Three spinless fermions in a double well, in one dimension

Three spinless fermions (ħ = m = 1) move in the continuum on the whole line, in the potential v(x) = −6 exp(−(x + 1.25)²/0.5625) − 5 exp(−(x − 1.25)²/0.5625). They have the Gaussian repulsion w(r) = exp(−4r²). E is the lowest level, and E′ the second level.

Bounds, including those on v and orbital energies, are rounded outwards (lower ones down, upper ones up). Gaps come from the printed numbers.

Cutting the line at ±11 with Neumann conditions can only lower E, and v ≥ −0.001 outside. With one, two or three particles out there, their repulsion dropped and the rest bounded as below, the energy is at least −7.263 − 0.001 = −7.264, −4.032 − 2 × 0.001 = −4.034 or −3 × 0.001 = −0.003. So a lower bound for |x| < 11 holds on the whole line, up to −7.264.

Inside the cuts, orbitals 1 to 5 have energies of at least −4.0316, −3.2323, −1.0256, −0.3827, 0.0143. Dropping w gives E ≥ −4.0316 − 3.2323 − 1.0256 = −8.2895.

A preliminary trial state gives E ≤ −8.16. Bazley's inequality w ≥ P[P(w + c)⁻¹P]⁻¹P − c holds for any projection P and shift c > 0. If P keeps the orbital products with energy under the cutoff −8.16 + 3c, all others stay at or above −8.16, and a finite matrix gives the bound. Projected singly, the pairs in the orbitals (1,2,3), even or odd under exchange, would trade means for harmonic means:
pair | number | ⟨w⟩ | 1/⟨1/(w + 0.3)⟩ − 0.3
(1,2) odd | 1 | 0.004 − 0.003 ≈ 0.001 | 0.001
(1,3) odd | 1 | 0.216 − 0.116 ≈ 0.100 | 0.055
(2,3) odd | 1 | 0.063 − 0.035 ≈ 0.028 | 0.014
First order is about −8.2895 + 0.001 + 0.100 + 0.028 ≈ −8.161. The cutoff −7.26 keeps two states and gives −8.216. The best trial state's main configurations in the first eight orbitals have these uncertified weights.
orbitals | energy | in that matrix's lowest state | in the best trial state
(1,2,3) | −4.0316 − 3.2323 − 1.0256 = −8.2895 | 0.9999 | 0.9989
all others | – | 0.0001 | 0.0011

Rayleigh–Ritz with walls at ±11 gives upper bounds, and gaps are relative to w's effect, 0.126.
c | cutoff | Neumann states | lower | upper | gap | time
0.3 | −7.26 | 2 | −8.216 | −8.160 | 44% | 30 ms
1 | −5.16 | 16 | −8.187 | −8.161 | 21% | 40 ms
1.5 | −3.66 | 52 | −8.180 | −8.162 | 14% | 40 ms
2 | −2.16 | 151 | −8.175 | −8.163 | 9.5% | 60 ms
3 | 0.84 | 485 | −8.1704 | −8.1639 | 5.2% | 0.15 s
So −8.1704 ≤ E ≤ −8.1639. Removing particles in turn leaves two particles in [−7.26284, −7.26283], costing 0.90106 to 0.90757, then one particle in [−4.03158, −4.03157], costing 3.23125 to 3.23127.

The same method encloses the other state.
state | bound without w (inside the cuts) | main orbitals and weight | lower | upper | minus E
second level | −7.6466 | (1,2,4), 99% | −7.5467 | −7.5413 | [0.6172, 0.6291]

Other repulsions give:
w | E | E′ − E
0.1 exp(−4r²) | [−8.27657, −8.27648] | [0.64097, 0.64114]
0.25 exp(−4r²) | [−8.25783, −8.25736] | [0.63786, 0.63874]
0.5 exp(−4r²) | [−8.2276, −8.2258] | [0.6318, 0.6352]
1.5 exp(−4r²) | [−8.117, −8.103] | [0.599, 0.624]